Γ₈⊗(e + t₂) Jahn–Teller model with anharmonicity: bounds on ⟨N⟩

An electronic quartet is coupled to five degenerate vibrations aᵢ through Hermitian 4×4 matrices with ΓᵢΓₖ + ΓₖΓᵢ = 2δᵢₖ. Their number of quanta, N = Σaᵢ†aᵢ, has no cut-off, and in units of one quantum
H = N + 0.05N(N − 1) + 0.8ΣᵢΓᵢ(aᵢ + aᵢ†).
Enclose ⟨N⟩ in the lowest of the states that H connects to a state with no quanta.

Bounds are rounded outwards (lower ones down, upper ones up), and pivots are rounded down. Widths come from the printed numbers.

With A = ΣΓᵢaᵢ, anticommutation gives AA† + A†A = 2N + 5. So repeated A† generates a chain from N = 0, along which A†A takes the values 0, 5, 2, 7, 4, …. In this chain d(n) = ⟨n|H|n⟩ and β(n) = ⟨n−1|H|n⟩², counting sites from 0.
d(2j) = 2j + 0.05(2j)(2j−1) = 0.2j² + 1.9j, β(2j) = 0.64(2j).
d(2j+1) = (2j+1) + 0.05(2j+1)(2j) = 0.2j² + 2.1j + 1, β(2j+1) = 0.64(2j+5).
Thus d = 0, 1, 2.1, 3.3, 4.6, 6, 7.5, 9.1, … and β = 0, 3.2, 1.28, 4.48, 2.56, 5.76, 3.84, 7.04, ….

The lowest state is a trial state for H + εN, whose lowest level therefore obeys E(ε) ≤ E(0) + ε⟨N⟩. So E(0) is needed from above, and E(±ε) from below. The state ψ = (100, −87, 37, −18, 5, −2) has Σψ² = 19291 and Σdψ² = 7569 + 2874.9 + 1069.2 + 115 + 24 = 11652.1, and the links subtract 2(8700√3.2 + 3219√1.28 + 666√4.48 + 90√2.56 + 10√5.76) ≥ 41565.1, so ⟨H⟩ ≤ (11652.1 − 41565.1)/19291 ≤ −1.5506. Its own value of N, (7569 + 2738 + 972 + 100 + 20)/19291 ≈ 0.591, is no bound.

For ε = 0.05, d(2j) = 0.2j² + 2j and d(2j+1) = 0.2j² + 2.2j + 1.05. For any weight q > 0, a link can lower the energy by at most qψ(n)² + (β/q)ψ(n−1)², by a completed square. So H ≥ diag R, with R(n) = d(n) − q(n) − β(n+1)/q(n+1) and q(0) = 0. The weights q(2j) = 2j and q(2j+1) = 0.5(2j+5) give
R(2j) = 0.2j² + 2j − 2j − 1.28 = 0.2j² − 1.28,
R(2j+1) = 0.2j² + 2.2j + 1.05 − 0.5(2j+5) − 0.64 = 0.2j² + 1.2j − 2.09.
Beyond site 5, R(n) ≥ R(6) = 0.52 ≥ x = −1.522, so there the pivots of H − x, eliminated inwards by p(n) = d(n) − x − β(n+1)/p(n+1), are at least q(n). From q(6) = 6, rounding down:
p(5): 7.772 − 3.84/6 → 7.132
p(4): 6.322 − 5.76/7.132 → 5.5143
p(3): 4.972 − 2.56/5.5143 → 4.5077
p(2): 3.722 − 4.48/4.5077 → 2.7281
p(1): 2.572 − 1.28/2.7281 → 2.1028
p(0): 1.522 − 3.2/2.1028 → 0.0002
All are positive, so E(0.05) ≥ −1.522.

For ε = −0.05, d(2j) = 0.2j² + 1.8j and d(2j+1) = 0.2j² + 2j + 0.95. The same q gives R(2j) = 0.2j² − 0.2j − 1.28 and R(2j+1) = 0.2j² + j − 2.19. Beyond site 5, R(n) ≥ R(6) = −0.08 ≥ x = −1.5813, and from q(6) = 6:
p(5): 7.3313 − 3.84/6 → 6.6913
p(4): 5.9813 − 5.76/6.6913 → 5.1204
p(3): 4.7313 − 2.56/5.1204 → 4.2313
p(2): 3.5813 − 4.48/4.2313 → 2.5225
p(1): 2.5313 − 1.28/2.5225 → 2.0238
p(0): 1.5813 − 3.2/2.0238 → 0.0001
So E(−0.05) ≥ −1.5813.

Hence ⟨N⟩ ≥ (−1.522 + 1.5506)/0.05 = 0.572 and ⟨N⟩ ≤ (−1.5506 + 1.5813)/0.05 = 0.614. With more digits in the energies, and ⟨N⟩ ≈ 0.593 as the scale:
last site kept | ε | lower | upper | width/⟨N⟩
2 | ±0.1 | −0.21 | 1.36 | 2.6
2 | ±0.01 | −7.1 | 8.2 | 26
2 | ±0.001 | −76 | 77 | 258
5 | ±0.1 | 0.566 | 0.623 | 0.096
5 | ±0.01 | 0.579 | 0.607 | 0.047
5 | ±0.001 | 0.48 | 0.71 | 0.39
9 | ±0.1 | 0.567 | 0.622 | 0.093
9 | ±0.01 | 0.5900 | 0.5955 | 0.0093
9 | ±0.001 | 0.59248 | 0.59303 | 9.3e-4

The curvature −E″(0) ≈ 0.54 adds about 0.54|ε| to the width at small ε, while errors in the energies are divided by |ε|. From the row with last site 9 and ε = ±0.001, 0.59248 ≤ ⟨N⟩ ≤ 0.59303.